Choosing N-representability conditions beyond P, Q and G: 6 electrons in 6 orbitals of the cation [C+]1=NO1 with its C–O bond stretched to 1.70 Å

The cation CNO⁺ (SMILES [C+]1=NO1), with its C–O bond stretched from 1.32 to 1.70 Å. It lies in the xy plane. Bond lengths in Å: C–N, N–O 1.17. We keep 6 electrons in 6 localized RHF/cc-pVDZ orbitals, and freeze the other 14. Filled in the mean field: 1 = σ(N–O), 2 = πz(C–N–O), 3 = sp(N). Empty: 4 = πz*(N–O), 5 = p(C), 6 = σ*(N–O).

H = Σ h_pq E_pq + ½ Σ (pq|rs)(E_pq E_rs − δ_qr E_ps), where E_pq = a_p†a_q + b_p†b_q, and a and b annihilate up and down electrons. Our bounds are for this finite model, defined by these rounded integrals, with h_pq = h_qp, (pq|rs) = (qp|rs) = (rs|pq) and all others zero. Repulsion integrals under 8 were replaced by their mean field. All energies are in millihartree.
h11 = −4949, h22 = −3726, h33 = −3783, h44 = −3448, h55 = −2451, h66 = −3301, h13 = −74, h15 = −223, h16 = −180, h24 = −202, h35 = 120, h36 = −109, h56 = 39
(11|11) = 937, (11|22) = 624, (11|33) = 538, (11|44) = 638, (11|55) = 405, (11|66) = 811, (22|22) = 548, (22|33) = 486, (22|44) = 565, (22|55) = 388, (22|66) = 591, (33|33) = 783, (33|44) = 524, (33|55) = 358, (33|66) = 578, (44|44) = 626, (44|55) = 358, (44|66) = 634, (55|55) = 597, (55|66) = 383, (66|66) = 778
(12|12) = 63, (13|13) = 27, (14|14) = 26, (15|15) = 25, (16|16) = 192, (23|23) = 27, (24|24) = 172, (26|26) = 30, (34|34) = 46, (35|35) = 25, (36|36) = 45, (46|46) = 41, (56|56) = 11
(11|15) = 91, (11|16) = −49, (11|24) = −34, (11|35) = −15, (11|36) = 51, (22|15) = 38, (22|35) = −9, (22|36) = 19, (33|13) = 31, (33|15) = 23, (33|16) = 127, (33|24) = 147, (33|35) = −72, (33|56) = 27, (44|15) = 48, (44|16) = −23, (44|24) = −21, (44|35) = −23, (44|36) = 21, (55|13) = −25, (55|15) = −27, (55|24) = 18, (55|35) = 46, (55|36) = −10, (55|56) = 9, (66|15) = 74, (66|16) = −10, (66|35) = −28, (66|36) = 33
(12|14) = −9, (12|23) = 12, (12|34) = 20, (12|46) = 45, (13|16) = 21, (13|24) = 12, (13|35) = −9, (13|36) = 26, (14|23) = 8, (14|26) = 26, (15|16) = −14, (15|24) = −13, (15|35) = −10, (16|24) = 140, (16|35) = −17, (16|36) = −11, (16|56) = 35, (23|26) = 11, (23|34) = 34, (23|46) = 10, (24|35) = −21, (24|36) = −18, (24|56) = 25, (26|34) = 10, (34|46) = 16

How cheaply can we bound the energy E of the lowest singlet to within 0.7? The variational 2-RDM (two-electron reduced density matrix) lower bound, or bootstrap, is a semidefinite program. Its unknowns are the one- and two-body moments (expectation values), and it minimizes ⟨H⟩ under conditions that the true state meets. The moments that it finds, the minimizer, need not be those of any state. They can be taken real, and averaged over spin rotations and the changes of orbitals' signs that leave H unchanged. We start with the sum rules ⟨N⟩ = 6, ⟨E_pq N⟩ = 6⟨E_pq⟩ and ⟨S²⟩ = 0, and with ⟨O†O⟩ ≥ 0 for every O that removes two electrons (the P condition), adds two (Q) or moves one (G). At each step we try further conditions, going on to larger ones, up to a limit, if none gains much. We shortlist them by their results, and from that list keep the cheapest that meets the target, or else the cheapest that gains at least half as much as the best.

For orbital 1, say, α1 = a1†a1, β1 = b1†b1, α1′ = 1 − α1, n1 = E11, m1 = 2 − n1, S1 is its spin, and z1, s1 and d1 project on zero, single and double occupation. A configuration lists the number of electrons in each orbital. The upper bound comes from a truncated configuration-interaction (CI) trial state, here multireference CISD (up to two electrons moved from 222000 or 202200), at −16359.39. Its main configurations, with their weights rounded down, are 222000 95.8%, 202200 2.5%, 112101 0.81%, 022002 0.27%, 220200 0.16%, 211101 0.07%. We build several such states with the help of full CI, which is affordable here, and pick one with a small error. Full CI also guides the search, by showing how much is left to gain. Numbers are computed in floating point unless they are called proved. Proved bounds are rounded outwards. Unproved energies and gains can be off by 1 in their last digit, as we round them so that they add up. Working uses the printed numbers, an expectation value given without working uses the unrounded moments, and a 0 may be a small number rounded.

Step 1. P, Q and G give −16364.16, which leaves a gap of 4.77. We show a few of the moments, rounded, in units of 10⁻⁴. We mostly pick ones that differ a lot from the trial state's, or that a test below depends on.
moment | meaning | trial state | minimizer
d6 | σ*(N–O) doubly occupied | 36 | 49
n5 | electrons in p(C) | 23 | 83
z1 | σ(N–O) empty | 33 | 43
m2n5 | holes in πz(C–N–O) times electrons in p(C) | 12 | 131
m3n5 | holes in sp(N) times electrons in p(C) | 24 | 120
S1·S4 | spin correlation of σ(N–O) and πz*(N–O) | 18 | 34
E61² | a pair from σ(N–O) to σ*(N–O) | −1084 | −1212
Against the trial state, the minimizer changes the terms of H that move no electrons by +7.8. Among the others, it saves most on moving a pair from σ(N–O) to σ*(N–O) (−2.5), then two electrons from σ(N–O) and πz(C–N–O) to πz*(N–O) and σ*(N–O) (−2.0), then a pair from πz(C–N–O) to πz*(N–O) (−1.6).
With K = n4 + n5 + n6 electrons excited, ⟨K(K − 1)⟩/⟨K⟩ would be 1 for double excitations alone. It is 1.03 in the trial state and 1.45 in the minimizer, whose excitations come in larger bunches.

Erdahl's T1 condition is ⟨O†O + OO†⟩ ≥ 0 for any sum O of products of three annihilators. The three-body terms cancel. T2 is like T1, but for products of a creator followed by two annihilators. The negative eigenvalues of the whole T1 matrix, over spin orbitals, add up to −793 in those units, with most weight on products of the orbitals 146 (13%), 235 (10%), 346 (9%) and 125 (8%). Those of T2 add up to −4264, led by 4†25 (4%), 6†25 (3%), 4†35 (3%) and 5†46 (3%).

To find the numbered tests, we scan thousands of simple inequalities at the minimizer, and pick a few that it breaks, favouring short ones with a large estimated gain. For contrast, we sometimes add one that it meets.

(1) The spin of πz*(N–O) can couple to σ(N–O) only while that holds one electron, and S1·S4 is −¾ in a singlet and ¼ in a triplet. So S1·S4 ≤ ¼ s1.
⟨¼ s1 − S1·S4⟩ = ¼(83) − 34 = −13.25, which is impossible. The trial state gives 3.3. Mixing in 13.25/16.55 ≈ 80% of the trial state would repair it, so alone it can close at most that much of the gap.

(2) An odd number of electrons in πz(C–N–O), sp(N) and p(C) leaves a net spin. With Y = m2 + m3 − n5 − 1 and T = S2 − S3 − S5, Y + 2Tz is odd, so its square is at least 1, and averaging over rotations gives 3Y² + 4T² ≥ 3.
⟨Y²⟩ = ⟨1 − m2 − m3 + 3 n5 + 2 z2 + 2 z3 + 2 d5 + 2 m2m3 − 2 m2n5 − 2 m3n5⟩ = 10000 − 676 − 124 + 3(83) + 2(292) + 2(47) + 2(23) + 2(91) − 2(131) − 2(120) = 9853
⟨T²⟩ = ⟨¾ s2 + ¾ s3 + ¾ s5 − 2 S2·S3 − 2 S2·S5 + 2 S3·S5⟩ = ¾(91) + ¾(30) + ¾(38) − 2(4) − 2(1) + 2(−18) ≈ 73
⟨3Y² + 4T² − 3⟩ = 3(9853) + 4(73) − 30000 = −149, which is impossible. The trial state gives 79. So alone it can close at most 149/228 ≈ 65% of the gap.

(3) X = n6 − m1, the electrons in σ(N–O) and σ*(N–O) less 2, takes integer values, so X² ≥ X.
⟨X⟩ = ⟨n6 − m1⟩ = 175 − 170 = 5
⟨X²⟩ = ⟨m1 + n6 + 2 z1 + 2 d6 − 2 m1n6⟩ = 170 + 175 + 2(43) + 2(49) − 2(257) = 15
⟨½X(X − 1)⟩ = ½(15) − ½(5) = 5, so it holds. The trial state gives 13.9.

(4) The spin of σ*(N–O) can't pair fully with σ(N–O) and πz*(N–O) at once. They have spin j ≤ 1, and its product with a spin ½ is at least −(j + 1)/2. So S6·(S1 + S4) ≥ −s6.
⟨s6 + S1·S6 + S4·S6⟩ = 77 + (−51) + (−36) = −10, which is impossible. The trial state gives 12.4.

T2′ extends T2 by letting each of its two squares add its own single annihilators, on any of the same orbitals, to O. Braces limit O to some orbitals. Three sets in braces give the orbitals for each of O's three factors. Doublet or quartet limits O to that spin. We can ask that a few orbitals have a positive reduced density matrix, with only the electron numbers and spins that the other orbitals can complete. Its higher moments are new unknowns, shared with any other condition on those orbitals.
A condition's cost is its number of Lagrange multipliers: one for an equation or inequality, and r(r + 1)/2 for each spin block with r rows, which makes 2034 for P, Q and G. Its least eigenvalue is that of its matrix at the current minimizer, in the moments' units, with a row for each distinct product of operators. Its gain is the rise in the bound when we add it and solve again. A density matrix has a row for each allowed state. Higher moments are chosen to make the least eigenvalue as large as possible, even where kept conditions share them.
To search for good orbitals for a type of condition, we estimate the gains of many choices, solve with up to three of the most promising, and list the best. Other candidates may just take the orbitals of a numbered test. In all we solve with 24 conditions, and list 11.
condition | cost | least eigenvalue | gain
(2) alone | 1 | – | 0.04
(1) alone | 1 | – | 0.08
density matrix of {1,4} | 15 | −6.4 | 0.08
T1 on {1,3,6} | 37 | −11 | 0.31
quartet T2 on {1,3,6} | 45 | −11 | 0.30
(2) for every choice of orbitals | 60 | – | 0.04
doublet T2 on {2,4}†{1}{3,5,6} | 78 | −14 | 0.33
T2′ on {1,4} | 81 | −24 | 0.06
density matrix of {1,4,6} | 105 | −1.7 | 0.21
T1 on {1,3,4,6} | 220 | −22 | 0.78
T2 on {1,2,3,4}†{6}{1,2,3} | 378 | −15 | 0.61
We keep T1 on {1,3,4,6}, and the gap falls to 3.99.

Step 2. The unit is now 10⁻⁵.
moment | meaning | trial state | minimizer
d6 | σ*(N–O) doubly occupied | 361 | 479
m3 | holes in sp(N) | 654 | 1153
n5 | electrons in p(C) | 230 | 682
z1 | σ(N–O) empty | 325 | 428
E61² | a pair from σ(N–O) to σ*(N–O) | −10843 | −11953
⟨K(K − 1)⟩/⟨K⟩ is 1.37, against 1.03 in the trial state.

The negative eigenvalues of T1 add up to −5744, led by 126 (11%), 125 (8%), 346 (7%) and 246 (7%). Those of T2 add up to −30390, led by 4†25 (3%), 2†24 (3%), 1†34 (3%) and 4†26 (3%).

(5) This tests the amplitude for moving two electrons from sp(N) and πz*(N–O) to πz(C–N–O) and σ*(N–O) with the T2 operators u = b6†a4a6, v = b1†a1a4 and w = b3†a2a6, writing (u,v) for ⟨u†v + vu†⟩.
(u,u) = ⟨α4α6β6′ + α4′α6′β6⟩ = ⟨½ n6 − d6 + ⅔ S4·S6⟩ = ½(1775) − 479 + ⅔(−309) = 202.5
(v,v) = ⟨α1β1′α4 + α1′β1α4′⟩ = ⟨½ m1 − z1 + ⅔ S1·S4⟩ = ½(1679) − 428 + ⅔(207) = 549.5
(w,w) = ⟨α2β3′α6 + α2′β3α6′⟩ = ⟨½ m2 − ¼ m2m3 − ¼ m2n6 + ¼ m3n6 + ⅓ S2·S3 + ⅓ S2·S6 + ⅓ S3·S6⟩ = ½(6676) − ¼(852) − ¼(1577) + ¼(739) + ⅓(29) + ⅓(231) + ⅓(−7) ≈ 3000
(u,v) = ⟨a1†b6†b1a6⟩ = ⟨−⅔ S1·S6⟩ = −⅔(−546) = 364
(u,w) = ⟨−a2†b6†b3a4⟩ = ⟨−⅙ E23E64 − ⅓ E63E24⟩ = −⅙(−239) − ⅓(−975) ≈ 365
(v,w) = 0
For O = 9u − 6v − w, (O,O) = 81(202.5) + 36(549.5) + 3000 − 108(364) − 18(365) + 12(0) = −6697.5, which is impossible. The trial state gives 2714. So alone it can close at most 6697.5/9411.5 ≈ 71% of the gap.

(6) W = 3 S1·S6 − 5 S1·S4 vanishes unless σ(N–O) has an unpaired electron. If only orbital 6 has one too, W ≥ −9/4, and if only 4 has, W ≥ −5/4. If both have, W is −½ in the quartet and −3 or 4 in the doublets. So W ≥ −3 s1.
⟨3 s1 + 3 S1·S6 − 5 S1·S4⟩ = 3(822) + 3(−546) − 5(207) = −207, which is impossible. The trial state gives 115.

(7) An orbital that is empty or doubly occupied acts as a spin ½ (Anderson's pseudospin), which adding a pair flips. W = ¼[(n5 − 1)(n6 − 1) + (E56² + E65²)] is a product of the pseudospins of p(C) and σ*(N–O). It is ¼ or −¾ if neither is singly occupied, and otherwise 0. So W ≤ ¼(1 − s6).
⟨¼(1 − s6) − W⟩ = ⟨¼ n5 + ½ d6 − ¼ n5n6 − ½ E65²⟩ = ¼(682) + ½(479) − ¼(676) − ½(331) = 75.5, so it holds. The trial state gives 151.

We solve with 23 conditions, and list 11.
condition | cost | least eigenvalue | gain
(5) alone | 1 | – | 0.18
density matrix of {1,3,6} | 105 | −7.1 | 0.21
density matrix of {1,4,6} | 105 | −3.5 | 0.07
T1 on {1,3,5,6} | 220 | −117 | 0.23
doublet T2 on {1,3,6}†{1,6}{2,4} | 300 | −149 | 0.29
quartet T2 on {1,2,4,6} | 300 | −107 | 0.54
T2 on {1,3,6}†{1,6}{2,4} | 378 | −149 | 0.49
T2 on {1,2,3,4}†{6}{1,2,3} | 378 | −94 | 0.21
T2 on {1,2,6}†{1,6}{2,4,6} | 681 | −99 | 0.49
T1 on {3,4,6}{1,2,3,4}{1,2,3,6} | 796 | −197 | 1.16
T1 on {1,2,3,4,6} | 875 | −198 | 1.24
We keep T1 on {3,4,6}{1,2,3,4}{1,2,3,6}, and the gap falls to 2.83.

Step 3. The unit is now 10⁻⁴.
moment | meaning | trial state | minimizer
m3 | holes in sp(N) | 65 | 107
n5 | electrons in p(C) | 23 | 56
z1 | σ(N–O) empty | 33 | 38
E61² | a pair from σ(N–O) to σ*(N–O) | −1084 | −1168
E61E15 | electrons from σ(N–O) to σ*(N–O) and from p(C) to σ(N–O) | −31 | −45

The negative eigenvalues of T1 add up to −223, led by 125 (14%), 346 (10%), 156 (8%) and 146 (7%). Those of T2 add up to −1191, led by 4†25 (4%), 6†25 (4%), 1†34 (3%) and 5†46 (3%).

(8) This tests the amplitude for moving two electrons from σ(N–O) and πz*(N–O) to πz(C–N–O) and σ*(N–O) with the T2 operators u = b1†a1a6, v = b6†a5a6, w = b1†a2a4 and x = b2†a1a4.
(u,u) = ⟨α1β1′α6 + α1′β1α6′⟩ = ⟨½ m1 − z1 + ⅔ S1·S6⟩ = 5
(v,v) = ⟨α5α6β6′ + α5′α6′β6⟩ = ⟨½ n6 − d6 + ⅔ S5·S6⟩ = 47
(w,w) = ⟨β1′α2α4 + β1α2′α4′⟩ = ⟨½ m2 − ¼ m1m2 + ¼ m1n4 − ¼ m2n4 + ⅓ S1·S2 + ⅓ S1·S4 + ⅓ S2·S4⟩ = 6
(x,x) = ⟨α1β2′α4 + α1′β2α4′⟩ = ⟨½ m1 − ¼ m1m2 − ¼ m1n4 + ¼ m2n4 + ⅓ S1·S2 + ⅓ S1·S4 + ⅓ S2·S4⟩ = 303
(u,v) = ⟨−a1†b6†b1a5⟩ = ⟨⅙ E65m1 − ⅓ E61E15⟩ = 9
(u,w) = ⟨a1†a6†a4a2⟩ = ⟨⅙ E12E64 − ⅙ E62E14⟩ = −3
(u,x) = ⟨−a6†b2†b1a4⟩ = ⟨−⅓ E21E64 − ⅙ E61E24⟩ = 41
(v,w) = 0
(v,x) = 0
(w,x) = ⟨−a2†b2†b1a1⟩ = ⟨−½ E21²⟩ = −17
For O = 16u − 3v + 2w − 2x, (O,O) = 256(5) + 9(47) + 4(6) + 4(303) − 96(9) + 64(−3) − 64(41) − 12(0) + 12(0) − 8(−17) = −605, which is impossible. The trial state gives 651.

We solve with 13 conditions, and list 7.
condition | cost | least eigenvalue | gain
(8) with any coefficients | 10 | −2.2 | 0.08
quartet T2 on {1,3,5,6} | 300 | −6.4 | 0.23
doublet T2 on {1,5,6}†{1,6}{2,4} | 300 | −4.1 | 0.13
T2 on {1,2,6}†{4,6}{1,2,5} | 837 | −2.4 | 0.09
density matrix of {1,3,5,6} | 860 | −0.35 | 0.75
T1 on {1,2,3,4,6} | 875 | −2.2 | 0.08
T1 on {1,3,4,5,6} | 875 | −7.0 | 0.31
The last addition has cut the gain of T1 on {1,2,3,4,6} from 1.24 to 0.08. We keep the density matrix of {1,3,5,6}, and the gap falls to 2.08.

Step 4.
moment | meaning | trial state | minimizer
m3 | holes in sp(N) | 65 | 100
n5 | electrons in p(C) | 23 | 44
m3n4 | holes in sp(N) times electrons in πz*(N–O) | 83 | 142
E42² | a pair from πz(C–N–O) to πz*(N–O) | −3143 | −3222
E61E42 | electrons from σ(N–O) to σ*(N–O) and from πz(C–N–O) to πz*(N–O) | −1689 | −1734
Against the trial state, the minimizer changes the terms of H that move no electrons by +4.67. Among the others, it saves most on moving a pair from πz(C–N–O) to πz*(N–O) (−1.36), then two electrons from σ(N–O) and πz(C–N–O) to πz*(N–O) and σ*(N–O) (−1.14), then a pair from σ(N–O) to σ*(N–O) (−1.12).

The negative eigenvalues of T1 add up to −96, led by 146 (10%), 235 (10%), 225 (8%) and 125 (8%). Those of T2 add up to −613, led by 4†25 (8%), 4†24 (6%), 2†24 (5%) and 2†34 (5%).

Three-positivity is ⟨O†O⟩ ≥ 0 for every O with terms of degree one and three, with the three-body moments as new unknowns.
We solve with 22 conditions, and list 10.
condition | cost | least eigenvalue | gain
density matrix of {1,4,6} | 105 | −0.16 | 0.07
quartet T2 on {1,2,4,6} | 300 | −2.1 | 0.06
T1 on {1,2,3,4,6} | 875 | −4.0 | 0.07
T1 on {1,3,4,5,6} | 875 | −0.25 | 0.00
doublet T2 on {1,2,5,6}†{2,4}{1,4,6} | 990 | −3.2 | 0.10
three-positivity on {1,4,6} | 1094 | −1.0 | 0.02
quartet T2 on {1,2,4,5,6} | 1275 | −4.5 | 0.20
density matrices of {1,2,4,6} and {2,3,4,6} | 1720 | −0.17 | 0.63
all of T1 | 2695 | −6.9 | 0.46
quartet T2 on {1,2,3,4,6}†{1,3,4,5,6}{2,3,4,5,6} | 2850 | −6.1 | 0.42
We keep the density matrices of {1,2,4,6} and {2,3,4,6}, and the gap falls to 1.45.

Step 5.
moment | meaning | trial state | minimizer
m3 | holes in sp(N) | 65 | 87
n5 | electrons in p(C) | 23 | 37
m3n4 | holes in sp(N) times electrons in πz*(N–O) | 83 | 112
E42² | a pair from πz(C–N–O) to πz*(N–O) | −3143 | −3175
E61E42 | electrons from σ(N–O) to σ*(N–O) and from πz(C–N–O) to πz*(N–O) | −1689 | −1747

The negative eigenvalues of T1 add up to −65, led by 235 (16%), 146 (15%), 125 (8%) and 346 (8%). Those of T2 add up to −358, led by 4†24 (6%), 4†25 (6%), 2†24 (5%) and 2†14 (4%).

We solve with 15 conditions, and list 9.
condition | cost | least eigenvalue | gain
density matrix of {1,2,3,5} | 860 | −0.03 | 0.13
T1 on {1,2,3,4,6} | 875 | −2.1 | 0.02
all of T1 | 2695 | −5.4 | 0.14
quartet T2 on {1,3,4,5,6}†{1,3,4,5,6}{2,3,4,5,6} | 2850 | −2.6 | 0.10
T2′ on {1,2,3,4} | 2928 | −0.47 | 0.00
T2′ on {1,3,4,5,6}†{1,2,3}{1,2,3,4} | 4293 | −11 | 0.34
T2′ on {1,2,3,4,6} | 10455 | −6.4 | 0.15
T2′ on {1,2,4,5,6}†{1,2,3,5}{1,2,3,4,6} | 16513 | −15 | 0.77
doublet T2 | 23436 | −14 | 1.00
We keep T2′ on {1,2,4,5,6}†{1,2,3,5}{1,2,3,4,6}, and the gap falls to 0.68.

These five additions cost 20109, and meet the target. Leaving out each addition in turn would lose 0.00, 0.00, 0.08, 0.08 and 0.77. So T1 on {3,4,6}{1,2,3,4}{1,2,3,6}, the costliest that the target can spare, could now be dropped, which would save 796 and leave a gap of 0.68. For comparison, P, Q and G would leave 1.83 with all of T1 at a cost of 2695, or 0.45 with all of T2′ at a cost of 30201.

For the conditions that we kept, the Lagrange multipliers write H as a constant plus terms with nonnegative expectation values (a sum-of-squares certificate, too long to print). Rounding them and the trial state, checking in exact arithmetic and rounding the result outwards proves −16360.07 ≤ E ≤ −16359.39.
Evaluating the certificate in the trial state shows where the remaining gap is, rounded so as to add up: 0.01 in P, 0.04 in Q, 0.12 in G, 0.05 in the density matrix of {1,3,5,6}, 0.06 in the density matrices of {1,2,4,6} and {2,3,4,6} and 0.40 in T2′ on {1,2,4,5,6}†{1,2,3,5}{1,2,3,4,6}. The other conditions have under 0.01 each. Full CI gives −16359.73, so 0.34 of the gap is the trial state's own error.